Spin conditions in density-matrix bounds: ZnCl at 4.3 Å, (7e, 7o)

The bond is stretched from 2.16 to 4.3 Å. H is the Coulomb Hamiltonian of 7 electrons in the 7 natural orbitals of a ²A₁ CASSCF/def2-SVP solution, with 20 inner orbitals (10 a₁, 1 a₂, 4 b₁, 5 b₂) kept full. This finite model is defined by its integrals in double precision, and its lower bounds say nothing about the continuum.

Orbitals (C2v labels; outer means beyond the valence shells):
1 (a₁): Cl 3sσ
2 (b₁): Cl 3pπ
3 (a₁): Zn 4sσ
4 (a₁): Cl 3pσ
5 (a₁): Zn 4pσ
6 (b₁), 7 (b₂): outer Cl dπ

The determinant Φ with occupations |2221000⟩ and unpaired spins up lies at −2236.8766 hartree. E is H's lowest doublet eigenvalue, in millihartree (mEh) from there, and −E will be called the correlation energy. How much does each way of imposing the spin tighten the lower bound, and can the bounds order the doublet and the quartet of this H?

Energy bounds are rounded outwards (lower ones down, upper ones up). The gaps and percentages that follow come from the printed numbers.

⟨H⟩ is linear in the one- and two-electron density matrices (the moments), so its minimum under conditions that every state obeys is a lower bound, here certified in interval arithmetic. The minimizing moments are called the optimum. With annihilators a, occupations n = a†a and their total N, ⟨B†B⟩ ≥ 0 for any linear combination B of monomials aa (D), a†a† (Q) or a†a (G). For aaa (T1) or a†aa (T2), the three-electron terms cancel in ⟨B†B + BB†⟩ ≥ 0. T2′ is ⟨B†B + CC†⟩ ≥ 0, where C is of type a†aa and B adds single annihilators to it.

Full CI (216 ²A₁ functions) gives a state Ψ with the leading weights |2221000⟩ 0.971, |2201200⟩ 0.022, |1122010⟩ 0.0042, |2021020⟩ 0.0017, |0221020⟩ 0.00038, |0221002⟩ 0.00035 and occupations 1.994, 1.992, 1.955, 1.004, 0.045, 0.009, 0.001. Ψ proves E ≤ −25.676 and is numerically exact, so a lower bound's gap to that is its own slack. The lowest quartet (⁴A₁, led by |2211100⟩ 0.993, |1112110⟩ 0.0043) is at most 146.611 and the lowest sextet (⁶A₁, led by |2111110⟩ 0.9996, |0111112⟩ 0.0004) is at most 1053.4.

With only ⟨X(N − 7)⟩ = 0, for X = 1 or a†a, every spin is admitted. ⟨X(S_z − 1/2)⟩ = 0 admits every S ≥ 1/2. ⟨S²⟩ = 3/4 can also be put on spin-averaged moments. One can also fix ⟨S²⟩ together with any S_z of the doublet. In the top component, S_z = 1/2, which is Ψ's and has 4 ↑ and 3 ↓ electrons, ⟨S₋S₊⟩ = 3/4 − 1/2×3/2 = 0, so ⟨XS₊⟩ = 0 as well.

Lower bounds on E, with gaps over the correlation energy (– was not run):
imposed | moments | DQG | DQG+T1 | DQG+T1+T2′ | seconds | ⟨S²⟩ at DQG
no spin | 245 | −32.72 (27%) | −28.68 (12%) | −25.752 (0.30%) | 0.1/0.3/1.5 | 0.67
S², averaged | 245 | −32.66 (27%) | −28.51 (11%) | −25.749 (0.28%) | 0.2/0.3/1.5 | 0.75
S_z = 1/2 alone | 595 | −28.00 (9.1%) | −26.023 (1.4%) | – | 0.5/0.9 | 0.75
S², S_z = 1/2, S₊ | 595 | −27.96 (8.9%) | −26.015 (1.3%) | −25.683 (0.027%) | 0.5/0.9/6.2 | 0.75

The top component closes 67% of the averaged DQG gap.

Even in the top component, the DQG optimum violates T1, for example on orbitals 3 [Zn 4sσ], 4 [Cl 3pσ] and 5 [Zn 4pσ]. For B = a₅↑a₄↓a₃↓ (braces are anticommutators), {B†, B} = n₃↓n₄↓n₅↑ + (1−n₃↓)(1−n₄↓)(1−n₅↑) = 1 − n₃↓ − n₄↓ − n₅↑ + n₃↓n₄↓ + n₃↓n₅↑ + n₄↓n₅↑ has the mean 0.0001 in Ψ, but −0.0015 in that optimum. Alone, this inequality gains next to nothing.

There too, the DQG optimum violates T2, for example on orbitals 2 [Cl 3pπ], 5 [Zn 4pσ] and 6 [outer Cl dπ]. For B = a†₅↑a₆↓a₂↓, {B†, B} = n₂↓(1−n₅↑)n₆↓ + (1−n₂↓)n₅↑(1−n₆↓) = n₅↑ − n₂↓n₅↑ + n₂↓n₆↓ − n₅↑n₆↓ has the mean 0.0004 in Ψ, but −0.0019 in that optimum. Alone, this inequality gains next to nothing.

With averaged moments, the DQG optimum violates T1, for example on orbitals 1 [Cl 3sσ], 3 [Zn 4sσ] and 5 [Zn 4pσ]. Take B₁ = a₃↓a₃↑a₁↑ and B₂ = a₅↓a₅↑a₁↑.
rounded mean of | averaged Ψ | DQG
{B₁†, B₁} = n₁↑n₃↑n₃↓ + (1−n₁↑)(1−n₃↑)(1−n₃↓) = 1 − n₁↑ − n₃↑ − n₃↓ + n₁↑n₃↑ + n₁↑n₃↓ + n₃↑n₃↓ | 0.974 | 0.968
{B₂†, B₂} = n₁↑n₅↑n₅↓ + (1−n₁↑)(1−n₅↑)(1−n₅↓) | 0.025 | 0.020
{B₁†, B₂} = [n₁↑ + (1−n₁↑)]a†₃↑a†₃↓a₅↓a₅↑ = a†₃↑a†₃↓a₅↓a₅↑ | −0.148 | −0.148
In the last column the cross term's size exceeds the Cauchy–Schwarz limit √(0.968×0.020) = 0.139. For B = B₁ + 6B₂, ⟨B†B + BB†⟩ = 0.968 + 36×0.020 − 12×0.148 = −0.088, against 0.098 in the averaged Ψ.

The quartet is bounded with averaged moments and ⟨S²⟩ = 15/4. With the top component's bounds and the two trial energies, that encloses its height above the doublet.
conditions | quartet ≥ | at least | at most
DQG | 138.68 | 138.68 − (−25.676) = 164.356 | 146.611 − (−27.96) = 174.571
DQG+T1 | 143.11 | 143.11 − (−25.676) = 168.786 | 146.611 − (−26.015) = 172.626
DQG+T1+T2′ | 146.353 | 146.353 − (−25.676) = 172.029 | 146.611 − (−25.683) = 172.294
DQG proves that the doublet is the lower of the two in these orbitals, and the last rung pins the splitting to a width of 0.265, or 0.15% of the trial energies' difference.